Anharmonic zero-point energy of chlorodifluorophosphine

In dimensionless normal coordinates q ∈ ℝ⁶, without rotational and Coriolis terms, model chlorodifluorophosphine (SMILES FP(F)Cl) by H = Σωᵢ(pᵢ² + qᵢ²)/2 + V₃ + V₄ + 0.03Σqᵢ⁶, with pᵢ = −i∂ᵢ. In cm⁻¹, ω₁ = 847 (P–F stretch), ω₂ = 831 (P–F stretch), ω₃ = 519 (P–Cl stretch), ω₄ = 399 (bend), ω₅ = 289 (bend) and ω₆ = 246 (bend), and

V₃ = −30q₁³ − 15q₁²q₄ − 108q₁q₂² − 21q₁q₃q₅ + 14q₂²q₃ − 20(q₂q₃q₆ + q₃³) + 17q₂q₅q₆ − 16(q₃²q₄ + q₄q₅² + q₅q₆²) − 12q₃²q₅ − 8.2q₄³,
V₄ = 1.3q₁⁴ + 12q₁²q₂² − 1.4q₁²q₃² − 0.95q₁²q₄² − 2.3q₁²q₅² − 2.5q₁²q₆² + 2.1q₂⁴ − 1.7q₂²q₃² − 3.1q₂²q₄² − 2.7q₂²q₅² − 1.3q₂²q₆² + 1.2(q₃⁴ + q₅²q₆²) + 0.67q₃²q₄² + q₃²q₅² − 0.5q₃²q₆² + 0.68q₄²q₅² − 0.3q₄²q₆² + 0.21q₅⁴ + 0.33q₆⁴.

These are the leading terms, rounded, of a fit to B3LYP/def2-TZVPP gradients, and the sextic wall is added by hand. Bound the lowest eigenvalue E. All claims are about this model, not about experiment.

Bounds, including any figure marked "at least", are rounded outwards (lower ones down, upper ones up), and the threshold for t is rounded up. Widths and percentages come from the printed numbers.

The wall is needed. Without it, the potential along q = t(1, 0, 0, 0, 1, 0) is 568t² − 30t³ − 0.79t⁴, negative beyond t = 13.9, so a wave packet moved out there has arbitrarily low energy.

The harmonic ground state has energy 1565.5, plus ¾(1.3 + 2.1 + 1.2 + 0.21 + 0.33) + ¼(12 − 1.4 − 0.95 − 2.3 − 2.5 − 1.7 − 3.1 − 2.7 − 1.3 + 0.67 + 1 − 0.5 + 0.68 − 0.3 + 1.2) = 3.555 from V₄ and 0.3375 from the wall. So E ≤ 1569.3925. At second order, V₃'s mean slopes lower this by 99²/1694 + 23²/1038 + 35.8²/798 + 14²/578 = 8.24, and its three-quantum states by 2.02 (1.16 from q₁q₂²). The result, 1559.13, is no bound.

For polynomials Wᵢ(q), ‖(∂ᵢ + Wᵢ)ψ‖² ≥ 0 says that pᵢ² ≥ ∂ᵢWᵢ − Wᵢ². So E ≥ L if the potential plus Σωᵢ(∂ᵢWᵢ − Wᵢ²)/2 − L is a sum of squares. A semidefinite program finds W and Gram matrices of sizes 50 and 34, which are then made exact and checked. The slack is the distance from L to the best upper bound, 1559.133, relative to the 10.3 by which the harmonic state lies above that.

terms in Wᵢ | coefficients | L | slack | time
linear | 24 | 1020.9 | 5230% | 1.3 s
linear, and qᵢ², qᵢ³ | 34 | 1397.7 | 1570% | 900 ms
any quadratic (without qᵢ³) | 92 | 1521.8 | 362% | 1.1 s
cubic in qᵢ and one other mode | 132 | 1543.0 | 157% | 1.3 s
any cubic | 268 | 1558.31 | 8.0% | 3.6 s

Ritz's method gives E ≤ 1561.17 with up to 2 quanta (28 states), 1559.142 with up to 4 quanta (210 states) and 1559.133 with up to 6 quanta (924 states). Up to 10 quanta change none of these digits.

The last certificate's largest terms are

W₁ ≈ 0.997q₁ − 0.079 − 0.04q₂² − 0.035q₁²
W₂ ≈ 0.998q₂ − 0.089q₁q₂ + 0.013q₅q₆ − 0.012q₃q₆
W₃ ≈ 0.999q₃ − 0.039q₃² − 0.033 − 0.022q₃q₄
W₄ ≈ 0.997q₄ − 0.055 − 0.021q₄² − 0.017q₅²
W₅ ≈ 0.998q₅ − 0.034 − 0.032q₄q₅ − 0.02q₆²
W₆ ≈ 0.999q₆ − 0.041q₅q₆ − 0.013q₂q₃ + 0.013q₂q₅

To first order, −108q₁q₂² calls for 2·(−108)/2509 = −0.086 as the coefficient of q₁q₂ in W₂; the optimum has −0.089. The dual program is a relaxation: it minimizes the energy over moments of q that obey just these inequalities. The next table gives the fall in L when one Wᵢ alone is kept linear, and uncertified moments for linear W / cubic W / the best Ritz state.

mode | loss | ⟨q⟩ | ⟨q²⟩ | ⟨q⁴⟩
1 (847) | 55 | 0.087 / 0.118 / 0.118 | 0.894 / 0.521 / 0.520 | 30.63 / 0.72 / 0.82
2 (831) | 46 | 0 | 0.809 / 0.507 / 0.506 | 34.81 / 0.65 / 0.77
3 (519) | 31 | 0.015 / 0.045 / 0.045 | 0.746 / 0.506 / 0.506 | 27.32 / 0.76 / 0.77
4 (399) | 12 | 0.140 / 0.092 / 0.092 | 1.140 / 0.514 / 0.514 | 40.39 / 0.79 / 0.80
5 (289) | 0.20 | 0.076 / 0.050 / 0.050 | 1.030 / 0.507 / 0.507 | 39.43 / 0.77 / 0.77
6 (246) | 0.18 | 0 | 0.786 / 0.504 / 0.504 | 32.18 / 0.76 / 0.76

Of the first row's slack, the second row (one-mode terms) removes 70%, and the fourth (those and pairs of modes) 97%. For this model of chlorodifluorophosphine, 1558.31 ≤ E ≤ 1559.133, a width of 0.053% of E. The harmonic value 1565.5 is too high by at least 6.3, and the second-order one is not excluded. With the wall raised from 0.03, the same methods give [1559.07, 1559.86] (width 0.79) at 0.09 and [1560.7, 1562.4] (width 1.7) at 0.3.

Gaps and ratios use the printed bounds unless stated. Intermediate decimals and uncertified values are each rounded from full precision. The final lower bound is the row 'any cubic', and needs its whole certificate, not just the terms printed.